Ground-state phase diagram of the Blume–Capel model on the chain

The infinite chain has a site at every integer x, and R is the distance between two sites. Each site has a spin S = 0 or ±1, and H = Σ J SᵢSⱼ + Σ D Sᵢ², counting each pair once, with couplings labelled by symmetry class.

class | R² | example | pairs per site
1 | 1 | 0 to 1 | 1
2 | 4 | 0 to 2 | 1

Bound the ground-state energy per site, E₀, for all real J₁, J₂ and D.

With spatial averages Q = ⟨S²⟩ and C = ⟨SᵢSⱼ⟩, the energy per site is E = DQ + J₁C₁ + J₂C₂. An inequality that holds in every state of a small cluster can be averaged over all the cluster's symmetry images. That makes it a linear constraint on these moments in any configuration, periodic or not. Below, a, b, c, … are the values on a cluster's sites, in order, and brackets give the classes of their pairs.

On the pair a at 0, b at 2 [in class 2], the integer N = a−b has ⟨N⟩ = 0 and ⟨N²⟩ = 2Q − 2C₂, so N(N−1) ≥ 0 gives L₁ = Q − C₂ ≥ 0.
On the straight row a at 0, b at 1, c at 2 [ab, bc in class 1; ac in 2], a² + c² − ab + 2ac − bc ≥ 0 in all 3³ states, so L₂ = Q − C₁ + C₂ ≥ 0.
On the sites of L₂, a² + c² + ab + 2ac + bc ≥ 0 in all 3³ states, so L₃ = Q + C₁ + C₂ ≥ 0.
On the sites of L₂, −ab + ac − bc ≥ −1 in all 3³ states, so L₄ = 1 − 2C₁ + C₂ ≥ 0.
On the sites of L₂, ab + ac + bc ≥ −1 in all 3³ states, so L₅ = 1 + 2C₁ + C₂ ≥ 0.
On the sites of L₂, a² + 2b² + c² − 3ab + 2ac − 3bc ≥ 0 in all 3³ states, so L₆ = 2Q − 3C₁ + C₂ ≥ 0.
On the sites of L₂, a² + 2b² + c² + 3ab + 2ac + 3bc ≥ 0 in all 3³ states, so L₇ = 2Q + 3C₁ + C₂ ≥ 0.

These, with the obvious 1 − Q ≥ 0, enclose a polytope with 6 vertices. As E is linear, its least value at a vertex bounds E₀ from below.

vertex | k with Lₖ = 0 | Q | C₁ | C₂ | E
I | 1, 4, 6 | 1 | 1 | 1 | J₁ + J₂ + D
II | 1, 2, 3, 6, 7 | 0 | 0 | 0 | 0
III | 1, 5, 7 | 1 | −1 | 1 | J₂ + D − J₁
IV | 3, 5, 7 | 2/3 | −1/3 | −1/3 | (2D − J₁ − J₂)/3
V | 2, 3, 4, 5 | 1 | 0 | −1 | D − J₂
VI | 2, 4, 6 | 2/3 | 1/3 | −1/3 | (J₁ − J₂ + 2D)/3

Periodic structures realize these:
I: S = +1 everywhere.
II: S = 0 everywhere.
III: S = −1 where x ≡ 0 mod 2; otherwise S = +1 (2-site cell).
IV: S = −1 where x ≡ 0 mod 3; S = +1 for 1; otherwise S = 0 (3-site cell).
V: S = −1 where x ≡ 0, 1 mod 4; otherwise S = +1 (4-site cell).
VI: S = −1 where x ≡ 0, 1 mod 6; S = +1 for 3, 4; otherwise S = 0 (6-site cell).

As all 6 are realized, the bound is always exact. A realized vertex is a ground state wherever no adjacent vertex (in brackets) is lower:
I: J₁ + J₂ + D ≤ 0 (II), J₁ ≤ 0 (III), J₁ + 2J₂ ≤ 0 (V), 2J₁ + 4J₂ + D ≤ 0 (VI).
II: J₁ + J₂ + D ≥ 0 (I), J₂ + D ≥ J₁ (III), 2D ≥ J₁ + J₂ (IV), D ≥ J₂ (V), J₁ + 2D ≥ J₂ (VI).
III: J₁ ≥ 0 (I), J₁ ≥ J₂ + D (II), 2J₁ ≥ 4J₂ + D (IV), J₁ ≥ 2J₂ (V).
IV: J₁ + J₂ ≥ 2D (II), 4J₂ + D ≥ 2J₁ (III), J₁ + D ≥ 2J₂ (V).
V: J₁ + 2J₂ ≥ 0 (I), J₂ ≥ D (II), 2J₂ ≥ J₁ (III), 2J₂ ≥ J₁ + D (IV), J₁ + 2J₂ ≥ D (VI).
VI: 2J₁ + 4J₂ + D ≥ 0 (I), J₂ ≥ J₁ + 2D (II), D ≥ J₁ + 2J₂ (V).

The last table starts from the box in which each moment has its own range, and admits the Lₖ by cluster size. It counts the region's vertices and those that a structure realizes. The searches whose results were kept took 0.03 s, with candidate clusters and inequalities already listed.

inequalities | vertices | realized | relative volume
none | 8 | 2 | 5.14
up to 2 sites | 8 | 2 | 3.86
up to 3 sites | 6 | 6 | 1.00